Gap between bands 1 and 2 of a Dirac cone in a hexagonal superlattice with plane group p6mm

In the infinite plane, H = σ·p + U + mσz with p = −i∇ and

U = −0.2 C₁
m = 0.3
C₁ = cos x + cos y + cos(x − y)

The coordinates are the phases of the reciprocal basis vectors b₁ and b₂, the second anticlockwise of the first, and energies are in units of ħ|b₁| times the cone's velocity. Reciprocal vectors G = (h, j) have integer entries, and |G|² = h² + hj + j². Number the bands in order as …, −1, 1, …, continuing from the bare cones. Bound Δ = min E₂(k) − max E₁(k).

Bounds, including those on ‖W‖ and |k| below, are rounded outwards (lower ones down, upper ones up). Percentages and bounds on Δ come from the printed numbers.

Subdivision and term-by-term estimates bound the two entries of W = U + mσz: −0.3 ≤ 0.3 − 0.2 C₁ ≤ 0.61 and −0.9 ≤ −0.3 − 0.2 C₁ ≤ 0.01. So ‖W‖ ≤ 0.9.

H has no lowest level, so a truncated matrix A gives no bound by itself. In the window |E| < 1.1, and for |k| ≤ 0.578, an omitted wave keeps a margin d = |G| − 0.578 − 0.9 − 1.1. If every d is positive, the omitted block of H − E has an inverse between ±1/d, even while W is being switched on. So by the Schur complement, with N states kept, bands 1 and 2 lie between levels N/2 + 1 and N/2 + 2 of A − R and the same levels of A + R, where R = Σ W|p⟩⟨p|W/d over the omitted states. A bound counts only if it falls inside the window. Where a coarse search puts the edges:

states | least d | E₁ at K, in A | certified | E₂ at M, in A | certified
14 | (√3 − 0.578) − 2 ≈ −0.85 | 0.5089 | no bound | 0.6177 | no bound
38 | (√7 − 0.578) − 2 ≈ 0.07 | 0.4804 | [0.422, 0.493] | 0.5928 | [0.558, 0.603]
86 | (√13 − 0.578) − 2 ≈ 1.03 | 0.47950 | [0.47948, 0.47951] | 0.59202 | [0.59201, 0.59204]

In A, E₁ is too high with 14 or 38 states, and E₂ is too high with 14 or 38 states. The lattice's symmetries, with the spin turned to match and time reversed for each reflection, leave 1/12 of the zone, a triangle with corners Γ = (0, 0), M = (1/2, 0) and K = (1/3, 1/3).

k | bare cones | E₁ | E₂
Γ | 0, 1.00 | [0.253, 0.254] | [0.870, 0.871]
M | 0.50, 0.50 | [0.456, 0.457] | [0.592, 0.593]
K | 0.58, 0.58 | [0.479, 0.480] | [0.621, 0.622]

A is affine in k. On a triangle, the top Ritz value of A + R in the centre's states up to band 1 is convex, and so greatest at a corner. Six triangles give E₁ ≤ 0.507:

corners | top Ritz value there
Γ, (1/4, 0), (1/6, 1/6) | 0.256, 0.338, 0.361
(1/6, 1/6), (1/3, 1/12), (1/4, 1/4) | 0.362, 0.416, 0.447
(1/4, 0), M, (1/6, 1/6) | 0.340, 0.496, 0.362
(1/4, 1/4), (1/3, 1/12), (1/3, 5/24) | 0.443, 0.417, 0.463
(1/4, 1/4), (1/3, 5/24), K | 0.450, 0.461, 0.496
(1/3, 1/12), M, K | 0.432, 0.467, 0.507

For E₂, add to A − R a large multiple of the projector on the centre's states up to band 1. By its rank, the least eigenvalue is still at most the level that bounds E₂. That is concave, and so least at a corner. Six triangles give E₂ ≥ 0.571:

corners | least eigenvalue there
Γ, (1/4, 0), (1/6, 1/6) | 0.861, 0.719, 0.699
(1/6, 1/6), (1/3, 1/12), K | 0.690, 0.635, 0.579
(1/4, 0), (1/3, 1/12), (1/6, 1/6) | 0.718, 0.637, 0.703
(1/4, 0), (3/8, 0), (1/3, 1/12) | 0.718, 0.638, 0.638
(1/3, 1/12), M, K | 0.622, 0.574, 0.596
(3/8, 0), M, (1/3, 1/12) | 0.637, 0.571, 0.637

Conversely, E₁ ≥ 0.47948 at K and E₂ ≤ 0.59204 at M, so Δ ≤ 0.11256. The slack is the distance to that, as a share of its size. Now bisect the worst cell repeatedly, each half keeping its parent's bound if that is better.

triangles | max E₁ ≤ | min E₂ ≥ | Δ ≥ | slack | time
6 + 6 | 0.507 | 0.571 | 0.064 | 43% | 0.2 s
24 + 24 | 0.47964 | 0.59173 | 0.11209 | 0.42% | 0.6 s
24 + 100 | 0.47964 | 0.59201 | 0.11237 | 0.17% | 1.7 s

So 0.11237 ≤ Δ ≤ 0.11256. Discarding the cells whose bounds rule them out puts the maximum within 0.016 of K and the minimum within 0.0091 of M, up to symmetry, so the gap is indirect.